A quantum dot of 17 unit cubes in four layers

Layer 1:
· · · · ·
· · · A ·
· · B C ·
· · · · ·
· · · · ·

Layer 2:
· · D · ·
· · E F ·
· · G H I
J K L · ·
· · M · ·

Layer 3:
· · · · ·
· · · · ·
· N O P ·
· · · · ·
· · · · ·

Layer 4:
· · · · ·
· · · · ·
· · · Q ·
· · · · ·
· · · · ·

Layers are stacked along z, with x to the right and y up the page. Bound the lowest eigenvalue λ of the continuum −∇² in the union of A to Q, with ψ = 0 on its surface. Which shared faces matter most to the lower bound?

Bounds are rounded outwards (lower ones down, upper ones up). Gaps and losses come from the printed bounds.

Enlarging the dot lowers λ, so the enclosing 5×5×4 box gives λ ≥ π²(1/25 + 1/25 + 1/16) ≥ 1.406. The ball of the same volume 17, with a radius just under 1.5951, lies lower too (Faber–Krahn), so λ ≥ π²/1.5951² ≥ 3.879. Along a wall-to-wall chord of length ℓ, the kinetic energy is at least π²/ℓ² per unit probability. Summed over the axis-parallel chords through a point, 1/ℓ² is 1/25 + 1/9 + 1/9 = 59/225 in G; 1/16 + 1/9 + 1/4 = 61/144 in H; 1/16 + 1/4 + 1/4 = 9/16 in C; 1/4 + 1/4 + 1/4 = 3/4 in F; 1/25 + 1/9 + 1 = 259/225 in L; 1/16 + 1/9 + 1 = 169/144 in P; and no less in A, B, D, E, I, J, K, M, N, O and Q. So λ ≥ 59π²/225 ≥ 2.588.

A plane section, which costs at least its own lowest level (certified separately), can replace two of the chords. Each cube then pays for its section and for the chord normal to it.

normal | sections and their lower bounds | a cheapest cube | λ ≥
x | ACFHPQ 4.69; BDEGLMO 6.49; I, J, K, N 19.73 | H: 4.69 + π²/9 | 5.78
y | BCGHINOPQ 3.13; AEF 9.58; JKL 10.96; D, M 19.73 | G: 3.13 + π²/25 | 3.52
z | DEFGHIJKLM 4.27; ABC 9.58; NOP 10.96; Q 19.73 | H: 4.27 + π²/16 | 4.88

The inscribed 2×1×3 box BCGHOP gives λ ≤ 49π²/36 ≤ 13.44. A better trial state mixes the normalized ground states of four boxes, each extended by zero: u₁ on BCGHOP (2×1×3, level 13.44), u₂ on ACFH (1×2×2, level 14.81), u₃ on EFGH (2×2×1, level 14.81) and u₄ on DEGLM (1×5×1, level 20.14). Where they overlap, (∫uᵢuⱼ, ∫∇uᵢ·∇uⱼ) is (0.291, 1.77) for u₁u₂; (0.429, 2.60) for u₁u₃; (0.242, 0.960) for u₁u₄; (0.360, 2.67) for u₂u₃; (0.442, 5.64) for u₃u₄. These are rounded to the safe side, and ψ = 10u₁ + 6u₂ + 7u₃ + u₄ has ∫ψ² ≥ 322.248 and ∫|∇ψ|² ≤ 3521.83, so λ ≤ 10.93.

Hersch's method gives each shared face its own number p, and adds p∫ψ² over that face to the energy on one side and −p∫ψ² on the other, which changes nothing in total. Each cube then separates into intervals with these Robin coefficients at their ends (∞ at walls), and λ is at least the lowest cube's level. The table gives each interval's two coefficients and its ground state, with rounded constants and coordinates measured within the cube, and adds up the exact levels, each rounded down.

cube | x ends: ground state | y | z | level ≥
A | (∞, ∞): sin(πx) | (−1, ∞): (1−y) | (∞, −1.5): sinh(1.29z) | 9.86 − 1.66 = 8.20
B | (∞, −0.9): sin(0.542x) | (∞, ∞): sin(πy) | (∞, −1.6): sinh(1.43z) | 0.29 + 9.86 − 2.04 = 8.11
C | (0.9, ∞): sin(1.99(1−x)) | (∞, 1): sin(2.03y) | (∞, −1): z | 3.97 + 4.11 = 8.08
D | (∞, ∞): sin(πx) | (−3.4, ∞): sinh(3.39(1−y)) | (∞, ∞): sin(πz) | 9.86 − 11.51 + 9.86 = 8.21
E | (∞, −0.9): sin(0.542x) | (−1.5, 3.4): sinh(1.43(1−y) + 0.45) | (∞, ∞): sin(πz) | 0.29 − 2.06 + 9.86 = 8.09
F | (0.9, ∞): sin(1.99(1−x)) | (−1.2, ∞): sinh(0.790(1−y)) | (1.5, ∞): sin(2.17(1−z)) | 3.97 − 0.63 + 4.72 = 8.06
G | (∞, 0): sin(πx/2) | (2.8, 1.5): sin(1.73y + 0.55) | (1.6, 1.8): cos(1.62z − 0.78) | 2.46 + 2.99 + 2.61 = 8.06
H | (0, 3.4): cos(1.22x) | (∞, 1.2): sin(2.09y) | (1, 2.1): cos(1.52z − 0.58) | 1.50 + 4.37 + 2.32 = 8.19
I | (−3.4, ∞): sinh(3.39(1−x)) | (∞, ∞): sin(πy) | (∞, ∞): sin(πz) | −11.51 + 9.86 + 9.86 = 8.21
J | (∞, −3.4): sinh(3.39x) | (∞, ∞): sin(πy) | (∞, ∞): sin(πz) | −11.51 + 9.86 + 9.86 = 8.21
K | (3.4, −3.4): exp(3.4x) | (∞, ∞): sin(πy) | (∞, ∞): sin(πz) | −11.56 + 9.86 + 9.86 = 8.16
L | (3.4, ∞): sin(2.51(1−x)) | (3.4, −2.8): sinh(2.80y + 1.2) | (∞, ∞): sin(πz) | 6.28 − 7.83 + 9.86 = 8.31
M | (∞, ∞): sin(πx) | (∞, −3.4): sinh(3.39y) | (∞, ∞): sin(πz) | 9.86 − 11.51 + 9.86 = 8.21
N | (∞, −3.4): sinh(3.39x) | (∞, ∞): sin(πy) | (∞, ∞): sin(πz) | −11.51 + 9.86 + 9.86 = 8.21
O | (3.4, −0.1): sin(1.16x + 0.33) | (∞, ∞): sin(πy) | (−1.8, ∞): sinh(1.68(1−z)) | 1.33 + 9.86 − 2.82 = 8.37
P | (0.1, ∞): sin(1.63(1−x)) | (∞, ∞): sin(πy) | (−2.1, 3.4): sinh(2.08(1−z) + 0.71) | 2.66 + 9.86 − 4.35 = 8.17
Q | (∞, ∞): sin(πx) | (∞, ∞): sin(πy) | (−3.4, ∞): sinh(3.39(1−z)) | 9.86 + 9.86 − 11.51 = 8.21

Hence λ ≥ 8.06, set by F and G, which beats the planes' 5.78. Subdividing tightens this. Each row below uses the optimal p on its grid for the lower bound, and Rayleigh–Ritz with piecewise triquadratic functions for the upper one. Graded parts grow as 1:3:5 from both ends.

parts per side | numbers p | functions | lower | upper | gap/upper | time
1 | 20 | 41 | 8.14 | 9.51 | 14% | 10 ms
2 equal | 284 | 651 | 8.37 | 9.28 | 9.8% | 50 ms
4 equal | 2768 | 6839 | 8.72 | 9.18 | 5.0% | 0.5 s
4 graded | 2768 | 6839 | 8.84 | 9.15 | 3.4% | 0.5 s
6 graded | 9900 | 25091 | 8.97 | 9.13 | 1.8% | 4.7 s

The undivided cubes give 8.147 with optimal p. Here one face at a time is held at p = 0, a plain Neumann cut, and the others are re-optimized.

face | size of its best p | λ ≥ | loss
G–L | 2.83 | 7.512 | 0.635
F–H | 1.18 | 7.570 | 0.577
H–I | 3.41 | 7.594 | 0.553
H–P | 2.13 | 7.618 | 0.529
G–O | 1.84 | 7.703 | 0.444
E–G | 1.47 | 7.760 | 0.387
B–G | 1.59 | 7.768 | 0.379
C–H | 1.02 | 7.862 | 0.285
A–F | 1.47 | 7.897 | 0.250
E–F | 0.92 | 8.014 | 0.133
A–C | 1.06 | 8.032 | 0.115
B–C | 0.91 | 8.053 | 0.094
K–L | 3.40 | 8.066 | 0.081
N–O | 3.41 | 8.092 | 0.055

No other face costs more than the last row. The largest p, 3.41 at D–E (tied with five others), isn't the most needed: its two cubes hold 5.5% of the best trial state, and those of G–L hold 26%.